Ground state of 4 logarithmic charges on the real line beside 1 fixed charge

4 classical unit charges move on the real line, with the pair energy −ln|x − x′|. Each also has the energy U(x) = x²/2 − x − (1/2) ln|x|, from a displaced harmonic trap and a charge 1/2 fixed at 0. Find the lowest energy E₀, and how many charges lie on each side of 0.

Bounds, including the cost of any other n, are rounded outwards (lower ones down, upper ones up). Gaps come from the printed bounds.

With the order fixed, and the number n of charges left of 0, every term is convex, so the energy lies above its tangent plane and a stationary point is that sector's minimum. Following Stieltjes, let y = Π(x − x_i). The force on x_i from the other mobile charges is y″/(2y′), and must equal U′ = x − 1 − (1/2)/x. So xy″ + (−2x² + 2x + 1)y′ vanishes at all 4 zeros of y, and is a multiple of y. The leading power fixes the factor as −8x + λ, with λ still free.

Moving −8xy to the left leaves a tridiagonal eigenvalue problem for λ:
1 ↦ 8x
x ↦ 6x² + 2x + 1
x² ↦ 4x³ + 4x² + 4x
x³ ↦ 2x⁴ + 6x³ + 9x²
x⁴ ↦ 8x⁴ + 16x³
The leading minors of λ minus this matrix, by the three-term recursion, are
λ
λ² − 2λ − 8
λ³ − 6λ² − 24λ + 32
λ⁴ − 12λ³ − 24λ² + 248λ + 96
λ⁵ − 20λ⁴ + 40λ³ + 632λ² − 1120λ − 1792

The last has 5 real roots. Each gives a y with a different n, as isolating its zeros in interval arithmetic shows, so every sector is covered. Σx and E use the unrounded zeros.
λ | Σx | zeros | n | E, at least
−4.876 | 6.438 | 0.319, 1.099, 1.994, 3.025 | 0 | −1.4313
−1.046 | 4.523 | −0.854, 0.771, 1.759, 2.847 | 1 | −2.415259
2.879 | 2.561 | −1.198, −0.321, 1.447, 2.633 | 2 | −1.4778
8.253 | −0.126 | −1.525, −0.695, −0.151, 2.245 | 3 | 1.7716
14.79 | −3.395 | −1.827, −1.028, −0.449, −0.091 | 4 | 7.9718
Each sector attains its E, so −2.415259 ≤ E₀ ≤ −2.415258, with n = 1. Any other n costs at least 0.93 more. For n = 1, y ≈ x⁴ − 4.523x³ + 3.967x² + 3.448x − 3.296.

Cluster bounds, for comparison. Averaging over all subsets of m charges, E is 12/(m(m − 1)) times the mean energy of a subset in the weaker field tU, with t = (m − 1)/3. The same equation gives a subset's minimum. The last column is the gap per pair, relative to the unit coupling.
m | t | best positions | minimum | factor | lower bound | gap
2 | 1/3 | −0.715, 2.239 | −0.74886 | 6 | −4.494 | 35%
3 | 2/3 | −0.81, 1.168, 2.642 | −1.61423 | 2 | −3.229 | 14%